H₂⁺ at a bond length of 4 in a spheroidal cavity, lowest πu state: a moment bootstrap for the energy, and which identities to add

An electron moves around two fixed nuclei on the z axis: A, of charge 1, at z = −2, and B, of charge 1, at z = 2. Its distances are a from A and b from B. A hard wall confines it to a + b ≤ 8. E is the lowest level with angular momentum 1 about the z axis. In atomic units, without the constant Coulomb energy between A and B,
  H = −∇²/2 + V, with V = −1/a − 1/b.
A large variational calculation gives E ≈ −0.005453 (computed). The task is to prove a lower bound without a basis set.

Use the prolate spheroidal coordinates λ = (a + b)/4 and μ = (a − b)/4, and let p = λ² − μ², so that 1 ≤ λ ≤ 2, −1 ≤ μ ≤ 1 and V = −λ/p. The lowest state is unique and has no nodes beyond those that its symmetry forces, so it is χ times a function of λ and μ that is even in μ, where χ = x + iy. As ∇²χ = 0, ∇²(χf) = χΔf, where Δf = ∇²f + 2∇χ·∇f/χ. Then
  |∇λ|² = (λ² − 1)/(4p), |∇μ|² = (1 − μ²)/(4p), ∇λ·∇μ = 0, Δλ = λ/p, Δμ = −μ/p.

Let ψ be the lowest state, ⟨X⟩ the mean of X with weight |ψ|², and g = ∇ ln(ψ/χ). For any function f, ⟨f(H − E)⟩ = 0, which after integrating by parts reads
  ⟨f|g|²/2 + f(V − E) − Δf/4⟩ = 0.
For any vector field Y, integrating by parts gives
  ⟨Y·g + div Y/2⟩ = 0,
where div includes the weight |χ|², so that div(h∇v) = ∇h·∇v + hΔv. Here Y and ∇f must stay bounded near the charges, have no jumps, and grow at most like a power, so that no boundary term is left. The bootstrap keeps a few of these identities, forgets that they come from a wave function, and allows any probability distribution of the configuration and of g that satisfies them. The bound is the lowest energy of any allowed distribution. An identity that this distribution already satisfies can't improve it alone. One that it violates may not either, if other distributions tie with it. To prove a bound, add the identities with multipliers, so that f and Y become sums. Completing the square in g gives
  ⟨f(V − E) − Δf/4 + div Y/2 − |Y|²/(2f)⟩ ≤ 0, provided that f ≥ 0.
So if the function in these brackets is nowhere negative with E₀ in place of E, then (E − E₀)⟨f⟩ ≥ 0, and E ≥ E₀. “Proved” means that this was verified rigorously for all configurations by Bernstein subdivision. Proved bounds are rounded down, and the gaps and their percentages come from the bounds and E as printed. Limits are for ε → 0⁺, and a vanishing probability can still add to a mean that is large there. The distributions are rounded, so they meet even the kept identities only to within about 3% of their terms.

Each round scans a list of 26 simple identities for single additions, taking each f with its matching Y. It also looks for groups, by adding all the identities up to some degree and, if they gain, dropping the least useful in turn. It sets aside additions that gain too little, are numerically doubtful, or would bring more than 6 new identities or 17 in all. Of the rest it keeps the one with the largest estimate of ln(old gap/new gap)/(n + 1), even if another has a better bound. Here n is the number of identities added, and the gap is to the computed E. Any other additions shown are picked afterwards, and only if their bounds are worse and don't nearly tie. The tests on the distributions also come afterwards, and play no part in the choice.

Start with (1) and (2):
  (1) f = 1: ⟨|g|²⟩/2 − ⟨λ/p⟩ − E = 0.
  (2) Y = ∇λ: ⟨∇λ·g⟩ + ⟨λ/p⟩/2 = 0.
With f = 1 and Y = 2∇λ, E ≥ −0.5 is proved, which leaves a gap of 0.49 to the computed E.
The allowed distribution with the lowest energy is about this one (computed), which no wave function has:
  probability 0.62 at λ = 1.5, μ = 1 (on the axis, 1.0 from B), with g = −2∇λ
  probability 0.38 at λ = 2, μ = 1 (at the wall, on the axis, 2.0 from B), with g = −2∇λ

Round 1. Some of the candidate identities, tested on this distribution with E = −0.5:
  (3) f = λ³: ⟨λ³|g|²⟩/2 + 3⟨λ/p⟩/8 − 9⟨λ³/p⟩/8 − ⟨λ⁴/p⟩ − E⟨λ³⟩ = 0.
    Here the left side is 2.57 + 0.37 − 3.02 − 4.54 + 2.57 ≈ −2.05.
  (4) Y = μ∇μ: ⟨μ∇μ·g⟩ + ⟨1/p⟩/8 − 5⟨μ²/p⟩/8 = 0.
    Here the left side is 0 + 0.078 − 0.389 ≈ −0.311.
  (5) Y = λ³∇λ: ⟨λ³∇λ·g⟩ + 7⟨λ⁴/p⟩/8 − 3⟨λ²/p⟩/8 = 0.
    Here the left side is −2.57 + 3.97 − 0.61 ≈ 0.79.
  (6) f = λ: ⟨λ|g|²⟩/2 − ⟨λ/p⟩/4 − ⟨λ²/p⟩ − E⟨λ⟩ = 0.
    Here the left side is 0.85 − 0.25 − 1.62 + 0.85 ≈ −0.17.
  (7) Y = λ∇λ: ⟨λ∇λ·g⟩ + 5⟨λ²/p⟩/8 − ⟨1/p⟩/8 = 0.
    Here the left side is −0.85 + 1.01 − 0.08 ≈ 0.08.
Adding identities to those kept so far would give (computed):
  (4): E ≥ −0.36
  (3) and (5): E ≥ −0.29
  (6) and (7): no gain (meaning under about 1% of what is left to gain)
Keep (3) and (5). Leaving one of them out would give, for example (computed):
  (3) alone: E ≥ −0.49
  (5) alone: no gain
With f = 1 − 0.124λ³ and Y = (1.79 − 0.22λ³)∇λ, E ≥ −0.3 is proved, which leaves a gap of 0.29.

Round 2. Adding identities to those kept so far would give (computed):
  (4): E ≥ −0.171
Keep (4). With f = 1 − 0.12λ³ and Y = (1.6 − 0.18λ³)∇λ − 0.2μ∇μ, E ≥ −0.175 is proved, which leaves a gap of 0.17.

Round 3. Some of the candidate identities:
  (8) f = μ²: ⟨μ²|g|²⟩/2 − ⟨1/p⟩/8 + 5⟨μ²/p⟩/8 − ⟨λμ²/p⟩ − E⟨μ²⟩ = 0.
  (9) Y = μ²∇λ: ⟨μ²∇λ·g⟩ + ⟨λμ²/p⟩/2 = 0.
  (10) f = λ²: ⟨λ²|g|²⟩/2 + ⟨1/p⟩/8 − 5⟨λ²/p⟩/8 − ⟨λ³/p⟩ − E⟨λ²⟩ = 0.
  (11) Y = λ²∇λ: ⟨λ²∇λ·g⟩ + 3⟨λ³/p⟩/4 − ⟨λ/p⟩/4 = 0.
Adding identities to those kept so far would give (computed):
  (8) and (9): E ≥ −0.169
  (6), (7), (10) and (11): E ≥ −0.093
Keep (6), (7), (10) and (11). With f = 1 − 2.07λ + 1.5λ² − 0.35693λ³ and Y = (1.471 − 3.6λ + 3λ² − 0.78λ³)∇λ − 0.01μ∇μ, E ≥ −0.096 is proved, which leaves a gap of 0.091.
One more round was tried, but did not end in a better proved bound.

With 9 identities, the gap is 18% of the first one.